An expectation value from energy bounds for a quadratic-plus-cubic potential in three dimensions

(a) A particle in three dimensions has H = −∇² + V with V = 9r³ − r²/2 (ħ²/2m = 1). E₀ is its lowest energy. Enclose ⟨r²⟩₀, the average in the eigenstate of energy E₀.
(b) E₀ is its lowest energy with angular momentum ℓ = 2. The rest is as in (a).

Bounds are rounded outwards (lower ones down, upper ones up). Gaps and percentages come from the rounded numbers as printed.

(a) The ground state has no node, so work among radial states. Here ∇²ψ = ψ″ + 2ψ′/r, with weight r².

If H + λO ≥ e, then E₀ + λ⟨O⟩₀ ≥ e. With an upper bound on E₀, each sign of λ bounds ⟨O⟩₀ from one side. Here O = r². The state ψ = e^(−a²r²/2) has ⟨rⁿ⁺²⟩/⟨rⁿ⟩ = (n + 3)/(2a²) and ⟨r⟩ = 2/(√π·a), and kinetic energy 3a²/2. So ⟨H⟩ = 3a²/2 + 36/(√π·a³) − 3/(4a²), which has a minimum near a = 1.81, and a = 9/5 gives E₀ ≤ 243/50 + 500/(81√π) − 25/108 < 8.112. That decimal is used below.

For real W(r), integrating ‖ψ′ + Wψ‖² by parts gives H = A†A + U, with A = d/dr + W and U = V + div W − W², where div W = W′ + 2W/r (it is enough to treat ψ that vanish near r = 0). As A†A ≥ 0, H ≥ inf U, and a number lies under U if the difference can be written with no negative term.

With λ = 8, V becomes 9r³ + 15r²/2. For W = 22r/5 − 3/10 + 1/(20r),
  div W = 66/5 − 3/(5r) + 1/(20r²) and W² = 484r²/25 − 66r/25 + 53/100 − 3/(100r) + 1/(400r²)
  U = 9r³ − 593r²/50 + 66r/25 + 1267/100 − 57/(100r) + 19/(400r²)
  r²(U − 553/50) = 9r⁵ − 593r⁴/50 + 66r³/25 + 161r²/100 − 57r/100 + 19/400 = (r − 1/6)²[(r − 2/3)²(9r + 57/50) + 2(r − 913/1200)² + 2831/720000] + 19r/10800 + 1/864 ≥ 0
so H + 8O ≥ 553/50 = 11.06. Hence ⟨O⟩₀ ≥ (553/50 − 8.112)/8 = 737/2000 > 0.368.

With λ = −8, V becomes 9r³ − 17r²/2. For W = 3r − 9/8 + 1/(4r),
  div W = 9 − 9/(4r) + 1/(4r²) and W² = 9r² − 27r/4 + 177/64 − 9/(16r) + 1/(16r²)
  U = 9r³ − 35r²/2 + 27r/4 + 399/64 − 27/(16r) + 3/(16r²)
  r²(U − 189/64) = 9r⁵ − 35r⁴/2 + 27r³/4 + 105r²/32 − 27r/16 + 3/16 = (r − 1)²[9r(r − 1/4)² + (75/16)(r − 1/5)² + 9r²/32] + r⁴/32 ≥ 0
so H − 8O ≥ 189/64 > 2.953. Hence ⟨O⟩₀ ≤ (189/64 − 8.112)/(−8) = 41271/64000 < 0.645.

So 0.368 ≤ ⟨r²⟩₀ ≤ 0.645, a gap of 78% of the observable's standard deviation (0.357). Numerically (uncertified) ⟨r²⟩₀ ≈ 0.4621. On the same scale the lower bound misses it by 26%, and the upper by 51%.

(b) Writing ψ = r²Yf(r), with Y a spherical harmonic, makes f a radial function in 7 dimensions, with ∇²f = f″ + 6f′/r and weight r⁶.

The state f = e^(−a²r²/2) has ⟨rⁿ⁺²⟩/⟨rⁿ⟩ = (n + 7)/(2a²) and ⟨r⟩ = 16/(5√π·a), and kinetic energy 7a²/2. So ⟨H⟩ = 7a²/2 + 576/(5√π·a³) − 7/(4a²), which has a minimum near a = 1.93, and a = 48/25 gives E₀ ≤ 8064/625 + 3125/(192√π) − 4375/9216 < 21.611. That decimal is used below.

For real W(r), integrating ‖f′ + Wf‖² by parts gives H = A†A + U, with A = d/dr + W and U = V + div W − W², where div W = W′ + 6W/r (it is enough to treat f that vanish near r = 0).

With λ = 3, V becomes 9r³ + 5r²/2. For W = 31r/6 − 5/3 + 1/(2r),
  div W = 217/6 − 10/r + 5/(2r²) and W² = 961r²/36 − 155r/9 + 143/18 − 5/(3r) + 1/(4r²)
  U = 9r³ − 871r²/36 + 155r/9 + 254/9 − 25/(3r) + 9/(4r²)
  r²(U − 193/8) = 9r⁵ − 871r⁴/36 + 155r³/9 + 295r²/72 − 25r/3 + 9/4 = (r − 13/12)²[(r − 7/12)²(9r + 173/36) + (r − 209/432)² + 743/186624] + (1/8)(r − 5/8)² + 179r/62208 + 223/82944 ≥ 0
so H + 3O ≥ 193/8 = 24.125. Hence ⟨O⟩₀ ≥ (193/8 − 21.611)/3 = 419/500 = 0.838.

With λ = −3, V becomes 9r³ − 7r²/2. For W = 97r/20 − 19/8 + 4/(5r),
  div W = 679/20 − 57/(4r) + 4/r² and W² = 9409r²/400 − 1843r/80 + 21441/1600 − 19/(5r) + 16/(25r²)
  U = 9r³ − 10809r²/400 + 1843r/80 + 32879/1600 − 209/(20r) + 84/(25r²)
  r²(U − 737/40) = 9r⁵ − 10809r⁴/400 + 1843r³/80 + 3399r²/1600 − 209r/20 + 84/25 = (r − 2/3)²[9r(r − 6/5)² + (2631/400)(r − 5581/5262)² + 225/14032] + (1/16)(r − 1)² + 11r/3600 + 1/540 ≥ 0
so H − 3O ≥ 737/40 = 18.425. Hence ⟨O⟩₀ ≤ (737/40 − 21.611)/(−3) = 531/500 = 1.062.

So 0.838 ≤ ⟨r²⟩₀ ≤ 1.062, a gap of 47% of the observable's standard deviation (0.477). Numerically (uncertified) ⟨r²⟩₀ ≈ 0.9427. On the same scale the lower bound misses it by 22%, and the upper by 25%.